A sum of squares for the Hubbard model on a strip of three triangles

The operator cᵢσ removes an electron of spin σ, with nᵢσ = c†ᵢσcᵢσ and nᵢ = nᵢ↑ + nᵢ↓. Summing over both spins, over all sites and over the bonds 1–2, 1–3, 2–3, 2–4, 3–4, 3–5, 4–5, H = −Σ t(c†ᵢσcⱼσ + h.c.) + Σ U nᵢ↑nᵢ↓. There are N particles. Enclose the lowest eigenvalue E₀ for
  (a) t = 1 on 1–2, 4–5 and 2 elsewhere; U = 2; N = 4
  (b) t = 3; U = −4; N = 2

Bounds are rounded outwards (lower ones down, upper ones up). Unless stated otherwise, percentages come from the rounded numbers as printed.

(a) The aim is to write the energy as a constant plus squares A†A, whose means cannot be negative. H is unchanged by complex conjugation, ↑ ↔ ↓ and the site permutation (1 5)(2 4). Average the ground state over the group that these generate, and write ≃ between operators that then have equal means. Then H ≃ −8c†₁↑c₂↑ − 16c†₁↑c₃↑ − 16c†₂↑c₃↑ − 8c†₂↑c₄↑ + 4n₁↑n₁↓ + 4n₂↑n₂↓ + 2n₃↑n₃↓. Take
  A₁ = 3c₁↑ − 2c₂↑ − 4c₃↑ + 4c₄↑ + c₅↑
    A₁†A₁ = 9n₁↑ + 4n₂↑ + 16n₃↑ + 16n₄↑ + n₅↑ − (6c†₁↑c₂↑ + 12c†₁↑c₃↑ − 12c†₁↑c₄↑ − 3c†₁↑c₅↑ − 8c†₂↑c₃↑ + 8c†₂↑c₄↑ + 2c†₂↑c₅↑ + 16c†₃↑c₄↑ + 4c†₃↑c₅↑ − 4c†₄↑c₅↑ + h.c.) ≃ 10n₁↑ + 20n₂↑ + 16n₃↑ − 4c†₁↑c₂↑ − 32c†₁↑c₃↑ + 20c†₁↑c₄↑ + 6c†₁↑c₅↑ − 16c†₂↑c₃↑ − 16c†₂↑c₄↑
  A₂ = c†₁↑ + 2c†₂↑ + 4c†₃↑ + 4c†₄↑ + 3c†₅↑
    A₂†A₂ = 46 − n₁↑ − 4n₂↑ − 16n₃↑ − 16n₄↑ − 9n₅↑ − (2c†₁↑c₂↑ + 4c†₁↑c₃↑ + 4c†₁↑c₄↑ + 3c†₁↑c₅↑ + 8c†₂↑c₃↑ + 8c†₂↑c₄↑ + 6c†₂↑c₅↑ + 16c†₃↑c₄↑ + 12c†₃↑c₅↑ + 12c†₄↑c₅↑ + h.c.) ≃ 46 − 10n₁↑ − 20n₂↑ − 16n₃↑ − 28c†₁↑c₂↑ − 32c†₁↑c₃↑ − 20c†₁↑c₄↑ − 6c†₁↑c₅↑ − 48c†₂↑c₃↑ − 16c†₂↑c₄↑
Let W = A₁†A₁ + A₂†A₂, and compare it with the energy term by term:
operator | coefficient in W | in 4H
c†₁↑c₂↑ | −4 − 28 = −32 | −32
c†₁↑c₃↑ | −32 − 32 = −64 | −64
c†₂↑c₃↑ | −16 − 48 = −64 | −64
c†₂↑c₄↑ | −16 − 16 = −32 | −32
n₁↑n₁↓ | 0 | 16
n₂↑n₂↓ | 0 | 16
n₃↑n₃↓ | 0 | 8
n₁↑ | 10 − 10 = 0 | 0
c†₁↑c₄↑ | 20 − 20 = 0 | 0
c†₁↑c₅↑ | 6 − 6 = 0 | 0
n₂↑ | 20 − 20 = 0 | 0
n₃↑ | 16 − 16 = 0 | 0
1 | 46 | 0
So 4H ≃ W − 46 + 16n₁↑n₁↓ + 16n₂↑n₂↓ + 8n₃↑n₃↓. As ⟨W⟩ ≥ 0 and products of n's have means in [0, 1] and the other terms in [−½, ½], E₀ ≥ −23/2 = −11.5.

For an upper bound, fill the orthogonal orbitals (1, 2, 2, 2, 1) and (−2, −1, 0, 1, 2) with both spins. Then γᵢⱼ = ⟨c†ᵢcⱼ⟩ for one spin is the sum of vᵢvⱼ/|v|² over the orbitals v, so γ₁₁ = γ₅₅ = 33/70, γ₂₂ = γ₄₄ = 27/70, γ₃₃ = γ₂₃ = γ₃₄ = 2/7, γ₁₂ = γ₄₅ = 12/35, γ₁₃ = γ₃₅ = 1/7, γ₂₄ = 13/70. By Wick's theorem, ⟨nᵢnⱼ⟩ = γᵢᵢγⱼⱼ − γᵢⱼ², without the last term for opposite spins, so ⟨n₁↑n₁↓⟩ = ⟨n₅↑n₅↓⟩ = 1089/4900, ⟨n₂↑n₂↓⟩ = ⟨n₄↑n₄↓⟩ = 729/4900, ⟨n₃↑n₃↓⟩ = 4/49. This gives −8·(12/35) − 16·(1/7) − 16·(2/7) − 8·(13/70) = −388/35 from the hopping and 4·(1089/4900) + 4·(729/4900) + 2·(4/49) = 2018/1225 from the interaction. So ⟨H⟩ ≤ −9.4383.

Hence −11.5 ≤ E₀ ≤ −9.4383, a gap of 19% of the energy that the trial state gains by hopping (11.086). Numerically (uncertified) E₀ ≈ −9.9915, so the lower bound has 73% of the slack. Of the unrounded lower bound's slack in the ground state, in shares rounded to add up, the squares in turn hold 8%, 24%, and the leftover terms 68%.

(b) Average as before. Then H ≃ −24c†₁↑c₂↑ − 24c†₁↑c₃↑ − 24c†₂↑c₃↑ − 12c†₂↑c₄↑ − 8n₁↑n₁↓ − 8n₂↑n₂↓ − 4n₃↑n₃↓. Take
  A₁ = c₂↑ − c₄↑
    A₁†A₁ = n₂↑ + n₄↑ − (c†₂↑c₄↑ + h.c.) ≃ 2n₂↑ − 2c†₂↑c₄↑
  A₂ = 6n₄↑ − 4n₄↓ − 2n₅↓ + 3c†₂↑c₄↑ − 3c†₄↑c₂↑ (a G condition, as squares of one-body operators are called)
    A₂†A₂ = 9n₂↑ + 45n₄↑ + 16n₄↓ + 4n₅↓ − 18n₂↑n₄↑ − 48n₄↑n₄↓ − 24n₄↑n₅↓ + 16n₄↓n₅↓ − (18c†₂↑c₄↑ + h.c.) ≃ 4n₁↑ + 70n₂↑ − 36c†₂↑c₄↑ + 16n₁↑n₂↑ − 24n₁↑n₂↓ − 48n₂↑n₂↓ − 18n₂↑n₄↑
  A₃ = 6n₄↑ + 3n₅↓ − 8c†₄↑c₅↑ − 2n₅↑n₅↓
    A₃†A₃ = 36n₄↑ + 64n₅↑ + 9n₅↓ − 64n₄↑n₅↑ + 36n₄↑n₅↓ − 8n₅↑n₅↓ − 24n₄↑n₅↑n₅↓ − (48c†₄↑c₅↑ + 24n₅↓c†₄↑c₅↑ + h.c.) ≃ 73n₁↑ + 36n₂↑ − 96c†₁↑c₂↑ − 8n₁↑n₁↓ − 64n₁↑n₂↑ + 36n₁↑n₂↓ − 48n₁↑c†₁↓c₂↓ − 24n₁↑n₁↓n₂↑
  A₄ = 5n₃↑ + 4n₃↓ − 9c†₃↑c₅↑ − 4n₃↑n₃↓
    A₄†A₄ = 25n₃↑ + 16n₃↓ + 81n₅↑ − 16n₃↑n₃↓ − 81n₃↑n₅↑ − (45c†₃↑c₅↑ + h.c.) ≃ 81n₁↑ + 41n₃↑ − 90c†₁↑c₃↑ − 81n₁↑n₃↑ − 16n₃↑n₃↓
  A₅ = 4n₃↑ − 5c†₃↑c₂↑ (a G condition)
    A₅†A₅ = 25n₂↑ + 16n₃↑ − 25n₂↑n₃↑ − (20c†₂↑c₃↑ + h.c.) ≃ 25n₂↑ + 16n₃↑ − 40c†₂↑c₃↑ − 25n₂↑n₃↑
  A₆ = 5c†₁↑c₁↓ − 3c†₁↑c₂↓ (a G condition)
    A₆†A₆ = 25n₁↓ + 9n₂↓ − 25n₁↑n₁↓ − 9n₁↑n₂↓ − (15c†₁↓c₂↓ − 15n₁↑c†₁↓c₂↓ + h.c.) ≃ 25n₁↑ + 9n₂↑ − 30c†₁↑c₂↑ − 25n₁↑n₁↓ − 9n₁↑n₂↓ + 30n₁↑c†₁↓c₂↓
  (Σn − 2) ≃ −2 + 4n₁↑ + 4n₂↑ + 2n₃↑, whose mean is 0
Let W = 90A₁†A₁ + 5A₂†A₂ + 5A₃†A₃ + 8A₄†A₄ + 18A₅†A₅ + 8A₆†A₆ − 308(Σn − 2):
operator | in W | in 30H
c†₁↑c₂↑ | 5·(−96) + 8·(−30) = −720 | −720
c†₁↑c₃↑ | 8·(−90) = −720 | −720
c†₂↑c₃↑ | 18·(−40) = −720 | −720
c†₂↑c₄↑ | 90·(−2) + 5·(−36) = −360 | −360
n₁↑n₁↓ | 5·(−8) + 8·(−25) = −240 | −240
n₂↑n₂↓ | 5·(−48) = −240 | −240
n₃↑n₃↓ | 8·(−16) = −128 | −120
n₂↑ | 90·2 + 5·70 + 5·36 + 18·25 + 8·9 − 308·4 = 0 | 0
n₁↑n₂↓ | 5·(−24) + 5·36 + 8·(−9) = −12 | 0
n₁↑n₂↑ | 5·16 + 5·(−64) = −240 | 0
n₁↑ | 5·4 + 5·73 + 8·81 + 8·25 − 308·4 = 1 | 0
n₂↑n₄↑ | 5·(−18) = −90 | 0
n₁↑n₁↓n₂↑ | 5·(−24) = −120 | 0
n₁↑c†₁↓c₂↓ | 5·(−48) + 8·30 = 0 | 0
n₃↑ | 8·41 + 18·16 − 308·2 = 0 | 0
n₁↑n₃↑ | 8·(−81) = −648 | 0
n₂↑n₃↑ | 18·(−25) = −450 | 0
1 | −308·(−2) = 616 | 0
So 30H ≃ W − 616 − n₁↑ + 240n₁↑n₂↑ + 12n₁↑n₂↓ + 648n₁↑n₃↑ + 450n₂↑n₃↑ + 90n₂↑n₄↑ + 8n₃↑n₃↓ + 120n₁↑n₁↓n₂↑. Thus E₀ ≥ (−616 − 1)/30 = −617/30 ≥ −20.5667.

For an upper bound, fill the orbital (2, 3, 4, 3, 2) with both spins. Then γ₁₁ = γ₅₅ = 2/21, γ₂₂ = γ₄₄ = γ₂₄ = 3/14, γ₃₃ = 8/21, γ₁₂ = γ₄₅ = 1/7, γ₁₃ = γ₃₅ = 4/21, γ₂₃ = γ₃₄ = 2/7. By Wick's theorem, ⟨n₁↑n₁↓⟩ = ⟨n₅↑n₅↓⟩ = 4/441, ⟨n₂↑n₂↓⟩ = ⟨n₄↑n₄↓⟩ = 9/196, ⟨n₃↑n₃↓⟩ = 64/441. This gives −24·(1/7) − 24·(4/21) − 24·(2/7) − 12·(3/14) = −122/7 from the hopping and −8·(4/441) − 8·(9/196) − 4·(64/441) = −50/49 from the interaction. So ⟨H⟩ = −904/49 ≤ −18.4489.

Hence −20.5667 ≤ E₀ ≤ −18.4489, a gap of 12% of the energy that the trial state gains by hopping (17.429). Numerically E₀ ≈ −18.6588, so the lower bound has 90% of the slack. The squares hold under 1%, 38%, 7%, 47%, 3%, 1%, and the leftover terms 4%.